Bounding an observable with 2-RDM conditions: 8 electrons in 7 orbitals of the molecule C=C(O)SC with its H6–C1–C2–S dihedral at 88°

The molecule C₃H₆OS (SMILES C=C(O)SC, with its heavy atoms numbered from the left), turned about its C1–C2 bond so that the dihedral H6–C1–C2–S is 88° (from 0°). Bond lengths in Å: C2–O 1.36; C1–H6 1.07. We keep 8 electrons in 7 atom-centred combinations of RHF/6-31G* orbitals, and freeze the other 40. They are 1 = sp(C2→O), 2 = sp(O→C2), 3 = sp(C1→H6), 4 = s(H6), 5 = p(S), 6 = p(C1), 7 = p(C2).

H = Σ h_pq E_pq + ½ Σ (pq|rs)(E_pq E_rs − δ_qr E_ps), where E_pq = a_p†a_q + b_p†b_q, and a and b annihilate up and down electrons. Our bounds are for this finite model, defined by these rounded integrals, with h_pq = h_qp, (pq|rs) = (qp|rs) = (rs|pq) and all others zero. Repulsion integrals under 3 were replaced by their mean field. All energies are in millihartree.
h11 = −2837, h22 = −2938, h33 = −2772, h44 = −2198, h55 = −2033, h66 = −2538, h77 = −2635, h12 = −561, h13 = 21, h14 = −4, h16 = 89, h17 = −4, h23 = −4, h24 = −10, h26 = −17, h27 = −10, h34 = −428, h35 = −8, h36 = 7, h37 = 111, h45 = 4, h46 = 2, h47 = −22, h57 = −62, h67 = −9
(11|11) = 797, (11|22) = 557, (11|33) = 312, (11|44) = 225, (11|55) = 255, (11|66) = 326, (11|77) = 601, (22|22) = 1046, (22|33) = 228, (22|44) = 181, (22|55) = 211, (22|66) = 246, (22|77) = 447, (33|33) = 814, (33|44) = 503, (33|55) = 181, (33|66) = 551, (33|77) = 321, (44|44) = 816, (44|55) = 154, (44|66) = 355, (44|77) = 231, (55|55) = 477, (55|66) = 194, (55|77) = 261, (66|66) = 512, (66|77) = 321, (77|77) = 597
(12|12) = 19, (16|16) = 8, (17|17) = 52, (27|27) = 7, (34|34) = 14, (36|36) = 56, (37|37) = 3, (46|46) = 5, (57|57) = 3, (67|67) = 3
(11|12) = 36, (11|14) = 4, (11|16) = 32, (11|17) = 5, (11|26) = 3, (11|34) = −5, (11|36) = −5, (11|37) = 11, (11|47) = −3, (11|57) = −13, (22|12) = 18, (22|14) = 3, (22|16) = 25, (22|17) = 4, (22|26) = −19, (22|36) = −8, (22|37) = 11, (22|46) = −3, (22|47) = 7, (22|57) = −15, (33|12) = −6, (33|14) = −3, (33|16) = 5, (33|17) = −5, (33|23) = 3, (33|26) = −12, (33|36) = 4, (33|37) = 8, (33|57) = −4, (44|14) = −5, (44|17) = −7, (44|26) = −4, (44|34) = 19, (55|26) = 4, (55|36) = 5, (55|57) = 3, (66|12) = −4, (66|26) = −8, (66|34) = −9, (66|57) = −3, (77|12) = 4, (77|14) = 3, (77|16) = 14, (77|17) = 5, (77|34) = −5, (77|37) = 8, (77|47) = −3, (77|57) = −8
(12|16) = 5, (13|17) = 3, (13|36) = 4, (15|17) = −4, (17|27) = −3, (17|67) = 4, (23|36) = −3, (36|46) = 3, (36|67) = −4

We want two-sided bounds on A = S1·S7, the spin correlation of sp(C2→O) and p(C2), in the lowest singlet. Which conditions matter for it? The variational 2-RDM (two-electron reduced density matrix) lower bound, or bootstrap, is a semidefinite program. Its unknowns are the one- and two-body moments (expectation values), and it minimizes ⟨H⟩ under conditions that the true state meets. The moments that it finds, the minimizer, need not be those of any state. They can be taken real, and averaged over spin rotations. We start with the sum rules ⟨N⟩ = 8, ⟨E_pq N⟩ = 8⟨E_pq⟩ and ⟨S²⟩ = 0, and with ⟨O†O⟩ ≥ 0 for every O that removes two electrons (the P condition), adds two (Q) or moves one (G). To bound A, we minimize ⟨A⟩ or ⟨−A⟩ instead, with the ceiling ⟨H⟩ ≤ −13515.36, which is just above the energy of the trial state. At each step we try further conditions, going on to larger ones, up to a limit, if none gains much. We shortlist them by their results, and from that list keep the cheapest that narrows the range at least two thirds as much as the best. Tables also give the gain in the energy bound.

For orbital 1, say, α1 = a1†a1, β1 = b1†b1, α1′ = 1 − α1, n1 = E11, m1 = 2 − n1, q1 = n1 − 1, and S1 is its spin. A configuration lists the number of electrons in each orbital. We compare with a trial state, here the lowest singlet eigenvector, at −13515.365. Its main configurations, with their weights rounded down, are 1111220 18.5%, 0211220 12.5%, 1120220 8.5%, 0220220 5.9%, 1111121 5.3%, 1102220 4.9%. Numbers are computed in floating point unless they are called proved. Proved bounds are rounded outwards. Unproved energies and gains can be off by 1 in their last digit, as we round them so that they add up. Working uses the printed numbers, an expectation value given without working uses the unrounded moments, and a 0 may be a small number rounded.

The trial state has ⟨A⟩ = 0.0031. Adding λA to H, made Hermitian, would change its energy by λ⟨A⟩ − ½χλ² to second order, with χ = 0.0384 per hartree. So actual states with a small extra energy g can shift ⟨A⟩ by about √(2χg). P, Q and G bound the energy by −13521.217, which is g = 5.857 below the ceiling, and that suggests a range of ±0.0212. Diagonalizing H + λA for all λ shows that actual singlet states within that g shift it by −0.0234 and +0.0202 at most.

Step 1. The range is −0.0237 to 0.0295, a width of 0.0532. We always look at the end that is further from the trial state's value. Here that is the lower end, the minimizer of ⟨A⟩. We show a few of the moments, rounded, in units of 10⁻⁴. We mostly pick ones that differ a lot from the trial state's, or that A or a test below depends on.
moment | meaning | trial state | minimizer
n7 | electrons in p(C2) | 3026 | 3335
q3m6 | excess electrons in sp(C1→H6) times holes in p(C1) | 235 | 347
S1·S5 | spin correlation of sp(C2→O) and p(S) | −20 | 128
S1·S7 | spin correlation of sp(C2→O) and p(C2) | 31 | −237
S4·S6 | spin correlation of s(H6) and p(C1) | −45 | −147
E73 | an electron from sp(C1→H6) to p(C2) | −2505 | −2620
E15E71 | electrons from p(S) to sp(C2→O) and from sp(C2→O) to p(C2) | −2467 | −2107
Against the trial state, the minimizer changes the terms of H that move no electrons by −6.35. Among the others, it saves most on moving an electron from sp(C1→H6) to p(C2) (−3.31), then a pair from p(C1) to sp(C1→H6) (−1.11).

In the first two steps we search separately for broken equations ⟨[H, E_pq]⟩ = 0, and may reserve a numbered test for one of them, even if other kinds of test promise more. To find the other numbered tests, we scan thousands of simple inequalities at the minimizer, and pick a few that it breaks, favouring short ones with a large estimated gain.

(1) An eigenstate's energy doesn't change to first order when p(C2) is rotated into p(S), so ⟨[H, E57]⟩ = 0. We write out the commutator's largest terms, with the moments as plain numbers, and add the others last.
⟨[H, E57]⟩ = ⟨190 − 238 E75 − 236 E75q2 − 346 E75q1 − 87 n7 − 330 E75n7 − 92 m5 + …⟩ = 190 − 238(0.6011) − 236(0.2089) − 346(−0.1184) − 87(0.3335) − 330(0.0686) − 92(0.2315) + 28.44 ≈ −5.91, which is impossible.

(2) X = α3 + α4 − α6′ takes integer values, so X(X − 1) ≥ 0.
⟨½X(X − 1)⟩ = ⟨α6′ + α3α4 − α3α6′ − α4α6′⟩ = 934 + 20 − 513 − 448 = −7, which is impossible. The trial state gives 24.2.

Erdahl's T1 condition is ⟨O†O + OO†⟩ ≥ 0 for any sum O of products of three annihilators. The three-body terms cancel.
(3) This tests the amplitude for moving an electron from p(C1) to sp(C2→O) with the T1 operators u = a1a2a7 and v = a2a6a7, writing (u,v) for ⟨u†v + vu†⟩.
(u,u) = ⟨α1α2α7 + α1′α2′α7′⟩ = ⟨1 − α1 − α2 − α7 + α1α2 + α1α7 + α2α7⟩ = 10000 − 4128 − 6608 − 1668 + 748 + 547 + 1155 = 46
(v,v) = ⟨α2α6α7 + α2′α6′α7′⟩ = ⟨α6′ − α2α6′ + α2α7 − α6′α7⟩ = 934 − 851 + 1155 − 235 = 1003
(u,v) = ⟨a1†a6 − a1†a6α2 − a1†a6α7⟩ = −2052 − (−2048) − (−256) = 252
For O = 4u − v, (O,O) = 16(46) + 1003 − 8(252) = −277, which is impossible. The trial state gives 119.

T2 is like T1, but for products of a creator followed by two annihilators. Braces limit O to some orbitals. Three sets in braces give the orbitals for each of O's three factors. Doublet or quartet limits O to that spin. The Brillouin conditions are ⟨[H, E_pq]⟩ = 0, which holds in any eigenstate.
A condition's cost is its number of Lagrange multipliers: one for an equation or inequality, and r(r + 1)/2 for each spin block with r rows, which makes 3724 for P, Q and G.
To search for good orbitals for a type of condition, we estimate the gains of many choices for the end that we look at, solve with up to three of the most promising, and list the best for that end. Other candidates may just take the orbitals of a numbered test. In all we solve with 18 conditions, and list 10.
condition | cost | energy gain | least ⟨A⟩ | greatest ⟨A⟩ | width
(3) alone | 1 | 0.014 | −0.0225 | 0.0295 | 0.0520
(1) alone | 1 | 0.000 | −0.0235 | 0.0292 | 0.0527
(2) alone | 1 | 0.000 | −0.0235 | 0.0295 | 0.0530
T1 on {2}{7}{1,6} | 13 | 0.043 | −0.0225 | 0.0294 | 0.0519
Brillouin conditions | 21 | 0.000 | −0.0232 | 0.0287 | 0.0519
(2) for every choice of orbitals | 35 | 0.000 | −0.0235 | 0.0295 | 0.0530
T1 on {1,2,6} | 37 | 0.203 | −0.0226 | 0.0280 | 0.0506
quartet T2 on {1,3,4,7}†{1,6}{2,6} | 78 | 0.247 | −0.0233 | 0.0291 | 0.0524
quartet T2 on {1,2,6,7} | 300 | 1.062 | −0.0218 | 0.0279 | 0.0497
doublet T1 on {1,2}{1,2,6}{2,4,6,7} | 300 | 1.266 | −0.0203 | 0.0260 | 0.0463
The Brillouin conditions close 0% of the energy gap, and 2% of the range. We keep doublet T1 on {1,2}{1,2,6}{2,4,6,7}.

Step 2. We look at the lower end, the minimizer of ⟨A⟩.
moment | meaning | trial state | minimizer
q3m6 | excess electrons in sp(C1→H6) times holes in p(C1) | 235 | 330
S1·S5 | spin correlation of sp(C2→O) and p(S) | −20 | 115
S1·S7 | spin correlation of sp(C2→O) and p(C2) | 31 | −203
S4·S6 | spin correlation of s(H6) and p(C1) | −45 | −142
E73 | an electron from sp(C1→H6) to p(C2) | −2505 | −2619

(4) This tests the amplitude for moving an electron from s(H6) to p(C2) with the T1 operators u = a3a4a6 and v = a3a6a7.
(u,u) = ⟨α3α4α6 + α3′α4′α6′⟩ = ⟨α6′ + α3α4 − α3α6′ − α4α6′⟩ = 918 + 19 − 502 − 437 = −2, which is already impossible
(v,v) = ⟨α3α6α7 + α3′α6′α7′⟩ = ⟨α6′ − α3α6′ + α3α7 − α6′α7⟩ = 918 − 502 + 673 − 227 = 862
(u,v) = ⟨−a7†a4α3 + a7†a4α6′⟩ = −98 + (−9) = −107
For O = 8u + v, (O,O) = 64(−2) + 862 + 16(−107) = −978, which is impossible. The trial state gives 317.

We can ask that a few orbitals have a positive reduced density matrix, with only the electron numbers and spins that the other orbitals can complete. Its higher moments are new unknowns, shared with any other condition on those orbitals.
We solve with 12 conditions, and list 6.
condition | cost | energy gain | least ⟨A⟩ | greatest ⟨A⟩ | width
(4) alone | 1 | 0.183 | −0.0192 | 0.0257 | 0.0449
(4) with any coefficients | 3 | 0.186 | −0.0192 | 0.0257 | 0.0449
Brillouin conditions | 21 | 0.029 | −0.0199 | 0.0254 | 0.0453
T1 on {3,4,7} | 37 | 0.132 | −0.0200 | 0.0258 | 0.0458
density matrix of {1,2,7} | 105 | 0.523 | −0.0186 | 0.0240 | 0.0426
T1 on {1,3}{3,4,6}{4,6,7} | 370 | 1.287 | −0.0162 | 0.0229 | 0.0391
We keep T1 on {1,3}{3,4,6}{4,6,7}.

Step 3. We look at the upper end, the minimizer of ⟨−A⟩.
moment | meaning | trial state | minimizer
S1·S7 | spin correlation of sp(C2→O) and p(C2) | 31 | 229
S2·S7 | spin correlation of sp(O→C2) and p(C2) | −40 | −221
S3·S7 | spin correlation of sp(C1→H6) and p(C2) | −248 | −316
E73 | an electron from sp(C1→H6) to p(C2) | −2505 | −2619
E34E73 | electrons from s(H6) to sp(C1→H6) and from sp(C1→H6) to p(C2) | −1411 | −1536

(5) This tests the amplitude for moving an electron from s(H6) to p(C2) with the T2 operators u = b7†a3a4, v = b7†a3a7 and w = b5†a4a5.
(u,u) = ⟨α3α4β7′ + α3′α4′β7⟩ = ⟨β7 + α3α4 − α3β7 − α4β7⟩ = 40
(v,v) = ⟨α3α7β7′ + α3′α7′β7⟩ = ⟨β7 + α3α7 − α3β7 − α7β7⟩ = 1380
(w,w) = ⟨α4α5β5′ + α4′α5′β5⟩ = ⟨α5′ − α4α5′ + α4β5′ − α5′β5′⟩ = 1112
(u,v) = ⟨a7†a4α3 − a7†a4β7⟩ = 238
(u,w) = ⟨a5†b7†b5a3⟩ = 77
(v,w) = 0
For O = 12u − 2v − w, (O,O) = 144(40) + 4(1380) + 1112 − 48(238) − 24(77) + 4(0) = −880, which is impossible. The trial state gives 756.

We solve with 30 conditions, and list 10. From a long list like this one we also drop some at random, but never the best of all for that end.
condition | cost | energy gain | least ⟨A⟩ | greatest ⟨A⟩ | width
(5) alone | 1 | 0.013 | −0.0161 | 0.0228 | 0.0389
Brillouin conditions | 21 | 0.030 | −0.0159 | 0.0223 | 0.0382
doublet T1 on {7}{1,2,6}{1,3,6,7} | 153 | 0.067 | −0.0161 | 0.0221 | 0.0382
T1 on {1,2,5,6,7} | 875 | 0.431 | −0.0149 | 0.0206 | 0.0355
T1 on {1,3,7}{4,6,7}{1,2,4,6,7} | 1446 | 0.608 | −0.0138 | 0.0200 | 0.0338
T2 on {1,2,4,6}†{5,7}{1,2,6} | 1476 | 0.252 | −0.0148 | 0.0210 | 0.0358
T1 on {1,2,3,5,6,7} | 2695 | 0.972 | −0.0125 | 0.0181 | 0.0306
T2 on {1,2,4,6}†{1,2,4}{1,2,3,6} | 3906 | 0.640 | −0.0151 | 0.0224 | 0.0375
doublet T1 on {1,2,3,6,7}{1,2,3,6,7}{2,3,4,5,6,7} | 4095 | 1.677 | −0.0095 | 0.0152 | 0.0247
T1 on {1,2,3,7}{1,3,6,7}{2,3,4,5,6,7} | 4206 | 1.695 | −0.0095 | 0.0157 | 0.0252
We keep doublet T1 on {1,2,3,6,7}{1,2,3,6,7}{2,3,4,5,6,7}.

Step 4. We look at the lower end, the minimizer of ⟨A⟩.
moment | meaning | trial state | minimizer
S1·S5 | spin correlation of sp(C2→O) and p(S) | −20 | 69
S1·S7 | spin correlation of sp(C2→O) and p(C2) | 31 | −95
S2·S7 | spin correlation of sp(O→C2) and p(C2) | −40 | 51
E73 | an electron from sp(C1→H6) to p(C2) | −2505 | −2553
E75 | an electron from p(S) to p(C2) | 6017 | 6035

T2′ extends T2 by letting each of its two squares add its own single annihilators, on any of the same orbitals, to O. The stability condition is ⟨[O†, [H, O]]⟩ ≥ 0 for every combination O of the E_pq, which keeps N and S and so can't lower the energy.
We solve with 19 conditions, and list 10.
condition | cost | energy gain | least ⟨A⟩ | greatest ⟨A⟩ | width
Brillouin conditions | 21 | 0.007 | −0.0094 | 0.0150 | 0.0244
quartet T1 | 630 | 0.170 | −0.0087 | 0.0149 | 0.0236
T2′ on {2,3,6}†{1,2}{1,3,6} | 981 | 0.063 | −0.0093 | 0.0152 | 0.0245
stability condition | 1225 | 0.000 | −0.0095 | 0.0152 | 0.0247
density matrices of {1,2,3,6} and {3,4,6,7} | 1804 | 1.031 | −0.0041 | 0.0120 | 0.0161
T2′ on {3,4,5,7}†{3,4,5}{3,4,7} | 2380 | 0.121 | −0.0091 | 0.0149 | 0.0240
T1 on {2,4,5}{3,4,6}{1,2,3,4,7} | 2431 | 0.257 | −0.0085 | 0.0145 | 0.0230
T1 on {1,3,4,5,6,7} | 2695 | 0.426 | −0.0078 | 0.0137 | 0.0215
T2 on {1,3,4,5,7}†{1,3,7}{3,4,5} | 4475 | 0.192 | −0.0088 | 0.0146 | 0.0234
all of T1 | 6958 | 0.657 | −0.0064 | 0.0128 | 0.0192
We keep the density matrices of {1,2,3,6} and {3,4,6,7}.

For comparison, we add whole conditions to P, Q and G in place of ours.
condition | cost | energy gap | width | width with the Brillouin conditions too
all of T1 | 6958 | 0.965 | 0.0191 | 0.0189
all of T2′ | 74781 | 0.052 | 0.0042 | 0.0042

For the conditions that we kept, the Lagrange multipliers write A and −A as constants plus terms with nonnegative expectation values (sum-of-squares certificates, too long to print). Rounding them and the trial state, checking in exact arithmetic and rounding the result outwards proves −0.0041 ≤ ⟨A⟩ ≤ 0.0121.